Quenched free energy of a disordered helix–coil chain

In this Zimm–Bragg model each unit of an infinite polymer is coil or helix. A step adds a unit, with weight u if coil or v if helix, times x unless it is the first unit of a helix. Steps are independently of type A with (x, v) = (1, 3) or B with (x, v) = (4, 1), with probabilities 3/4 and 1/4, and u = 2 throughout. Bound γ = lim ⟨ln Z⟩/N = −βf per step.

Bounds are rounded outwards (lower ones down, upper ones up), and the gaps between them come from the printed numbers.

The state is the last unit, coil or helix. From the old state (row) to the new (column), the transfer matrices are A = [2 3; 2 3] and B = [8 1; 8 4].

By Jensen, averaging Z itself bounds γ from above: (3/4)A + (1/4)B = [14 10; 14 13]/4 has the characteristic polynomial 8λ² − 54λ + 21 and top eigenvalue (27 + √561)/8 ≈ 6.33568, so γ ≤ 1.8462. Multiplying each type's matrix by some c > 0 only adds ⟨ln c⟩ to γ, but can improve this annealed bound (Morita). Annealing shifts the types' frequencies to 0.603 and 0.397, and c = (2, 1) counters that. It gives [20 19; 20 22]/4, with eigenvalue (21 + √381)/4 ≈ 10.1298, and subtracting (3/4) ln 2 leaves γ ≤ 1.7957. Such weights on runs of 2, 3 and 4 steps give 1.7953518, 1.7953484 and 1.7953484. From below, ln Z is convex in the entries' logarithms, so each entry may be replaced by its geometric mean: [2.8284 2.2795; 2.8284 3.2237] has eigenvalue 5.5729, and γ ≥ 1.7179.

End the product of matrices with the column e = (1, 1), which doesn't change γ. A step M after the k steps W multiplies Z by a weighted mean of the ratios of WMe's components to We's, whatever came earlier. So the mean logarithms of the least and greatest ratio bound γ.
k = 0: Ae = (5, 5): 5; Be = (9, 12): 9 to 12. So (3/4) ln 5 + (1/4) ln 9 ≤ γ ≤ (3/4) ln 5 + (1/4) ln 12, or 1.756 ≤ γ ≤ 1.829.
k = 1: AAe = (25, 25): 5; ABe = (54, 54): 54/5; BAe = (45, 60): 5; BBe = (84, 120): 28/3 to 10. So (3/4) ln 5 + (3/16) ln(54/5) + (1/16) ln(28/3) ≤ γ ≤ (3/4) ln 5 + (3/16) ln(54/5) + (1/16) ln 10, or 1.7928 ≤ γ ≤ 1.7972.
k = 2: AAAe = (125, 125): 5; AABe = (270, 270): 54/5; ABAe = (270, 270): 5; ABBe = (528, 528): 88/9; BAAe = (225, 300): 5; BABe = (486, 648): 54/5; BBAe = (420, 600): 5; BBBe = (792, 1152): 66/7 to 48/5. So 1.79518 ≤ γ ≤ 1.79547.
k = 3: AAAAe = (625, 625): 5; AAABe = (1350, 1350): 54/5; AABAe = (1350, 1350): 5; AABBe = (2640, 2640): 88/9; ABAAe = (1350, 1350): 5; ABABe = (2916, 2916): 54/5; ABBAe = (2640, 2640): 5; ABBBe = (5040, 5040): 105/11; BAAAe = (1125, 1500): 5; BAABe = (2430, 3240): 54/5; BABAe = (2430, 3240): 5; BABBe = (4752, 6336): 88/9; BBAAe = (2100, 3000): 5; BBABe = (4536, 6480): 54/5; BBBAe = (3960, 5760): 5; BBBBe = (7488, 10944): 104/11 to 19/2. So 1.795337 ≤ γ ≤ 1.795356.

Gaps are relative to the plain annealed bound's excess over the last row's midpoint, 0.0509.
k | sequences | γ ≥ | γ ≤ | gap | time
3 | 16 | 1.795337 | 1.795356 | 0.037% | <0.01 s
4 | 32 | 1.7953475 | 1.7953489 | 0.0028% | <0.01 s
5 | 64 | 1.795348290 | 1.795348374 | 0.00017% | <0.01 s

The periodic chain AABA = [540 810; 540 810] grows at 1.8020 per step, above γ. Long pure stretches, with eigenvalues 5 and 6 + 2√3, give 1.7690, below γ.